XY triangular-lattice fragment of five spins with a mode that stretches one bond and shortens another

With Pauli matrices X, Y, Z, and no cut-off on the quanta, whose energy is the unit,
H = h + a†a + gV(a + a†), g = 0.5,
h = 0.25(X₁X₂ + Y₁Y₂ + X₁X₃ + Y₁Y₃ + X₂X₃ + Y₂Y₃ + X₃X₄ + Y₃Y₄ + X₃X₅ + Y₃Y₅ + X₄X₅ + Y₄Y₅),
V = X₁X₃ + Y₁Y₃ − X₂X₃ − Y₂Y₃.
Enclose the lowest energy E.

Bounds, which may include a small safety margin, are rounded outwards (lower ones down, upper ones up). Gaps come from the printed numbers.

h has the lowest level −1.000. With |A|² = A†A, dropping |a + gV|² leaves h − 0.25V² ≥ −3.000, where
V² = 4 − 2(X₁X₂ + Y₁Y₂ + Z₁Z₃ + Z₂Z₃).
The bound ignores the commutators
C = [h, V] = −i(X₁Y₂Z₃ − Y₁X₂Z₃) − 0.5i(X₁Z₂Y₃ − Y₁Z₂X₃ − Z₁X₂Y₃ + Z₁Y₂X₃ + X₁Z₃Y₄ − Y₁Z₃X₄ + X₁Z₃Y₅ − Y₁Z₃X₅ − X₂Z₃Y₄ + Y₂Z₃X₄ − X₂Z₃Y₅ + Y₂Z₃X₅),
D = [V, C] = −2(X₁X₂ + Y₁Y₂ + X₁X₃ + Y₁Y₃ − Z₁Z₃ + X₂X₃ + Y₂Y₃ − Z₂Z₃ + X₃X₄ + Y₃Y₄ + X₃X₅ + Y₃Y₅) − 4Z₁Z₂ + 2(X₁X₂Y₃Y₄ + Y₁Y₂X₃X₄ + X₁X₂Y₃Y₅ + Y₁Y₂X₃X₅) − X₁Y₂X₃Y₄ − X₁Y₂Y₃X₄ − Y₁X₂X₃Y₄ − Y₁X₂Y₃X₄ − X₁Y₂X₃Y₅ − X₁Y₂Y₃X₅ − Y₁X₂X₃Y₅ − Y₁X₂Y₃X₅,
C†C = 5 − 1.5(X₁X₂ + Y₁Y₂) − 2Z₁Z₂ + X₁X₃ + Y₁Y₃ + X₁X₄ + Y₁Y₄ + X₁X₅ + Y₁Y₅ + X₂X₃ + Y₂Y₃ + X₂X₄ + Y₂Y₄ + X₂X₅ + Y₂Y₅ + X₄X₅ + Y₄Y₅ − 0.5(Z₁Z₃ + Z₁Z₄ + Z₁Z₅ + Z₂Z₃ + Z₂Z₄ + Z₂Z₅) + X₁X₂X₃X₄ + Y₁Y₂Y₃Y₄ + Z₁Z₂X₃X₄ + Z₁Z₂Y₃Y₄ + X₁X₂X₃X₅ + Y₁Y₂Y₃Y₅ + Z₁Z₂X₃X₅ + Z₁Z₂Y₃Y₅ − X₁X₂Y₄Y₅ − Y₁Y₂X₄X₅ + 0.5(X₁Y₂X₃Y₄ + X₁Y₂Y₃X₄ + Y₁X₂X₃Y₄ + Y₁X₂Y₃X₄ + X₁Y₂X₃Y₅ + X₁Y₂Y₃X₅ + Y₁X₂X₃Y₅ + Y₁X₂Y₃X₅ + X₁Y₂X₄Y₅ + X₁Y₂Y₄X₅ + Y₁X₂X₄Y₅ + Y₁X₂Y₄X₅).

Eigenstates have ⟨[H, Va]⟩ = ⟨(C − V)a − gV²⟩ = 0. Adding cg times this and its adjoint turns the square into |a + g(1 − c)V − gcC|², and leaves h − g²[(1 + c²)V² − c(1 − c)D + c²C†C]. Its lowest level, a lower bound on E for any c, is at least −2.945 at c = 0.03, −2.914 at 0.05, −2.856 at 0.1, −2.902 at 0.15 and −2.990 at 0.2 (near the best of eleven values tried, 10 ms in all). For c = 0.1 the operator is
h − 0.2525V² + 0.0225D − 0.0025C†C = −1.0225 + 0.71375(X₁X₂ + Y₁Y₂) − 0.085Z₁Z₂ + 0.2025(X₁X₃ + Y₁Y₃ + X₂X₃ + Y₂Y₃) + 0.55125(Z₁Z₃ + Z₂Z₃) − 0.0025(X₁X₄ + Y₁Y₄ + X₁X₅ + Y₁Y₅ + X₂X₄ + Y₂Y₄ + X₂X₅ + Y₂Y₅) + 0.00125(Z₁Z₄ + Z₁Z₅ + Z₂Z₄ + Z₂Z₅) + 0.205(X₃X₄ + Y₃Y₄ + X₃X₅ + Y₃Y₅) + 0.2475(X₄X₅ + Y₄Y₅) − 0.0025(X₁X₂X₃X₄ + Y₁Y₂Y₃Y₄ + Z₁Z₂X₃X₄ + Z₁Z₂Y₃Y₄ + X₁X₂X₃X₅ + Y₁Y₂Y₃Y₅ + Z₁Z₂X₃X₅ + Z₁Z₂Y₃Y₅ − X₁X₂Y₄Y₅ − Y₁Y₂X₄X₅) + 0.045(X₁X₂Y₃Y₄ + Y₁Y₂X₃X₄ + X₁X₂Y₃Y₅ + Y₁Y₂X₃X₅) − 0.02375(X₁Y₂X₃Y₄ + X₁Y₂Y₃X₄ + Y₁X₂X₃Y₄ + Y₁X₂Y₃X₄ + X₁Y₂X₃Y₅ + X₁Y₂Y₃X₅ + Y₁X₂X₃Y₅ + Y₁X₂Y₃X₅) − 0.00125(X₁Y₂X₄Y₅ + X₁Y₂Y₄X₅ + Y₁X₂X₄Y₅ + Y₁X₂Y₄X₅).

The adiabatic bound works with the coordinate q = (a + a†)/2 instead. The zero-point energy of an oscillator of frequency κ gives a†a ≥ (1 − κ²)q² − (1 − κ)/2, and what is left can be minimized at each q. The lowest level of h + qV is concave in q, so it lies above its chords, and its slope is at most 2.9 in size. At q = 0, ±0.25, …, ±1.75 it is at least −1.001, −1.619, −2.281, −2.963, −3.653, −4.349, −5.047, −5.748. With κ = 0.1 the worst piece is −0.859 − 2.792q + 0.99q² − 0.45, at q ≈ 1.410, so E ≥ −3.278. A finer and wider grid gives −3.277 at κ = 0.1, and a coherent state at q = 1.375 gives E ≤ −2.806.

Ritz gives −1.898 with 1 quantum, −2.339 with 2, −2.710 with 4 and −2.8127 with 8. From below, E ≥ x if every 32×32 pivot Fₙ = h + n − x − (n + 1)g²VFₙ₊₁⁻¹V is positive, where a completed square shows Fₙ ≥ n/2 for large n. With that and Ritz at 25 quanta, E is in [−2.8138238, −2.8138237] (50 ms). Relative to the shift from h's level (≈ 1.81) the gaps are 10% (square), 2.3% (commutator) and 26% (adiabatic).

uncertified means | h | V² | D | C†C
lowest level at c = 0 | −1.00 | 8.00 | 13.33 | 11.33
at c = 0.1 | −1.00 | 8.00 | 8.00 | 6.00
Ritz state, with ⟨a†a⟩ ≈ 1.9 | −0.86 | 7.91 | 1.40 | 3.75

As g varies, with the lower bounds on the left:
g | square | commutator (c) | adiabatic (κ) | E | coherent state
0.125 | −1.125 | −1.114 (0.2) | −1.330 (0.7) | [−1.102, −1.101] | −1.087
0.25 | −1.500 | −1.456 (0.2) | −1.776 (0.4) | [−1.417, −1.416] | −1.391
0.375 | −2.125 | −2.024 (0.2) | −2.408 (0.2) | [−1.980, −1.979] | −1.962
0.5 | −3.000 | −2.856 (0.1) | −3.277 (0.1) | [−2.814, −2.813] | −2.806
0.75 | −5.500 | −5.306 (0.05) | −5.765 (0.05) | [−5.280, −5.279] | −5.278
1 | −9.000 | −8.780 (0.03) | −9.262 (0.05) | [−8.768, −8.767] | −8.764